Casimir inequalities for a spin-½ Heisenberg strip with three sites, one triangle and one square per cell

Each cell n ∈ ℤ has spins aₙ, bₙ and cₙ of length ½ (ħ = 1), and

H = Σₙ [4 (aₙ·bₙ + aₙ·aₙ₊₁ + aₙ·bₙ₊₁ + bₙ·cₙ + bₙ·cₙ₊₁) + 3 cₙ·aₙ₊₂].

Bound the ground-state energy per cell, e, in exact rationals by adding angular momenta.

Bounds and percentage ranges are rounded outwards (lower ends down, upper ends up). The gap and percentages come from the printed bounds.

Averaged over n, let x = ⟨aₙ·bₙ⟩, y = ⟨aₙ·aₙ₊₁⟩, z = ⟨aₙ·bₙ₊₁⟩, u = ⟨bₙ·cₙ⟩, v = ⟨bₙ·cₙ₊₁⟩ and w = ⟨cₙ·aₙ₊₂⟩, so that e = 4x + 4y + 4z + 4u + 4v + 3w. A block here is two groups of spins, with one coupling inside each and one between them. The pairs in a group of total length A add up to [A(A + 1) − Σs(s + 1)]/2, and groups of lengths A ≥ B have a scalar product in [−B(A + 1), AB]. A block's lowest level is a linear inequality on the means, and a linear program combines these.

Single bonds give x ≥ −3/4, y ≥ −3/4, z ≥ −3/4, u ≥ −3/4, v ≥ −3/4 and w ≥ −3/4, so e ≥ −3 − 3 − 3 − 3 − 3 − 9/4 = −69/4 = −17.25.

Blocks of three spins:
- (a₁ + a₂ + b₂)² ≥ 3/4 (spin ½ or more) puts its three pairs' sum at or above (3/4 − 3×3/4)/2, so x + y + z ≥ −3/4 (the last optimum had −9/4).
- b₁·(c₁ + c₂) ≥ −½×(1 + 1), so u + v ≥ −1 (was −3/2).
- c₁·(b₁ + a₃) ≥ −½×(1 + 1), so u + w ≥ −1 (was −3/2).
- c₂·(b₁ + a₄) ≥ −½×(1 + 1), so v + w ≥ −1 (was −3/2).
Then e = 4(x + y + z) + (5/2)(u + v) + (3/2)(u + w) + (3/2)(v + w) ≥ −3 − 5/2 − 3/2 − 3/2 = −17/2 = −8.5. An optimal point is x = −1/2, y = 1/4, z = −1/2, u = −1/2, v = −1/2, w = −1/2.

Blocks of four spins:
- c₂·(b₁ + b₂ + a₄) ≥ −½×(3/2 + 1), so u + v + w ≥ −5/4 (was −3/2).
Then e = 4(x + y + z) + (u + v) + 3(u + v + w) ≥ −3 − 1 − 15/4 = −31/4 = −7.75. An optimal point is x = −1/4, y = −1/4, z = −1/4, u = −3/4, v = −1/4, w = −1/4. Such blocks of five or six gain nothing in x, y, z, u, v and w alone.

Bring in the uncoupled p = ⟨bₙ·bₙ₊₁⟩, q = ⟨bₙ·aₙ₊₂⟩ and r = ⟨bₙ·aₙ₊₃⟩, which must cancel in the end:
- b₁·(a₁ + c₁ + c₂) ≥ −½×(3/2 + 1), so x + u + v ≥ −5/4.
- With a₃ + a₄ of length 0 or 1, −2 b₁·(a₃ + a₄) + a₃·a₄ is at least 0 − 3/4 = −3/4 or −1 + 1/4 = −3/4, so y − 2q − 2r ≥ −3/4.
- b₂·(a₁ + c₂ + c₃) ≥ −½×(3/2 + 1), so z + u + v ≥ −5/4.
- With b₁ + b₂ + a₄ of length ½ or 3/2, 3 c₂·(b₁ + b₂ + a₄) + b₁·b₂ + b₁·a₄ + b₂·a₄ is at least −9/4 − 3/4 = −3 or −15/4 + 3/4 = −3, so 3u + 3v + 3w + p + q + r ≥ −3.
- b₁·b₂ ≤ ½×½, so p ≤ 1/4.
Then e = (7/2)(x + y + z) + (1/2)(x + u + v) + (1/2)(y − 2q − 2r) + (1/2)(z + u + v) + (3u + 3v + 3w + p + q + r) − p ≥ −21/8 − 5/8 − 3/8 − 5/8 − 3 − 1/4 = −15/2 = −7.5. An optimal point is x = −1/4, y = −1/4, z = −1/4, u = −3/4, v = −1/4, w = −1/6, p = 1/4, q = 1/6, r = 1/12.

All two-group blocks of up to six among nine consecutive spins (ordered a₁, b₁, c₁, a₂, …), with 24 unknowns, give e ≥ −7.0372 from 24 inequalities, a separate certificate that is not printed. The uncoupled p, q and r were picked with hindsight, by trying subsets of the means in this program's certificate.

From above, take products of blocks in which two groups at full length are coupled to their least total spin. The projection theorem gives the moments, and a bond between blocks has their product. Periods of 1, 2 and 3 cells were searched.
- Single spins, repeated every two cells: point a₁, b₁, b₂ up and c₁, a₂, c₂ down. Then x = (1/4 − 1/4)/2 = 0, y = −1/4, z = (1/4 − 1/4)/2 = 0, u = −1/4, v = −1/4 and w = (−1/4 + 1/4)/2 = 0, so e ≤ −3.
- Pairs, repeated every two cells: couple a₁ with a₂ to a singlet, so that ⟨a₁·a₂⟩ = −3/4; likewise b₁ with c₁; likewise b₂ with c₂. Then x = 0, y = (−3/4 + 0)/2 = −3/8, z = 0, u = −3/4, v = 0 and w = 0, so e ≤ −9/2 = −4.5.
- Up to four spins, repeated every three cells: couple c₁ + c₂ (spin 1) with b₁ to total spin ½, pointing up, so that, for example, ⟨b₁·c₁⟩ = −1/2, ⟨cᶻ₁⟩ = 1/3 and ⟨bᶻ₁⟩ = −1/6; couple a₂ + c₃ (spin 1) with b₂ + b₃ (spin 1) to a singlet, so that, for example, ⟨a₂·b₂⟩ = −1/2; couple a₃ with a₄ to a singlet, so that ⟨a₃·a₄⟩ = −3/4. Then x = (2×0 − 1/2)/3 = −1/6, y = (2×0 − 3/4)/3 = −1/4, z = (2×0 − 1/2)/3 = −1/6, u = (−2×1/2 + 0)/3 = −1/3, v = (−2×1/2 + 0)/3 = −1/3 and w = 0, so e ≤ −5.

Numerically, locally translation-invariant density matrices on 11 spins certify e ≥ −6.386 (1 s for the best cluster tried), and a matrix-product state of bond dimension 32 certifies e ≤ −5.963 (2 s). The gap between the rational bounds −7.0372 (from all two-group blocks) and −5 is 2.04, about 34% of |e| ≈ 5.963. By the numerical bounds, the rational lower bound's own error is 31 to 53% of that gap.

The matrix-product state has x = −0.255, y = −0.118, z = −0.196, u = −0.356, v = −0.343, w = −0.297, p = 0.128, q = 0.098 and r = 0.091 (uncertified). Its excess over −15/2, which includes its own error, is the sum of each inequality's slack times its multiplier:

inequality | slack | multiplier | product
x + y + z ≥ −3/4 | 0.181 | 7/2 | 0.634
x + u + v ≥ −5/4 | 0.296 | 1/2 | 0.148
y − 2q − 2r ≥ −3/4 | 0.254 | 1/2 | 0.127
z + u + v ≥ −5/4 | 0.355 | 1/2 | 0.178
3u + 3v + 3w + p + q + r ≥ −3 | 0.329 | 1 | 0.329
p ≤ 1/4 | 0.122 | 1 | 0.122

These products, from the rounded means, add up to 1.538.

With coupling J on the w bonds, e = 4x + 4y + 4z + 4u + 4v + Jw. Leaving out the uncoupled pairs, the inequalities above give:

J | optimal x, y, z, u, v, w | e ≥
0 to 4 | 0, −1/2, −1/4, −3/4, −1/4, −1/4 | −7 − (1/4)J
4 to 16 | −1/4, −1/4, −1/4, −1/4, −1/4, −3/4 | −5 − (3/4)J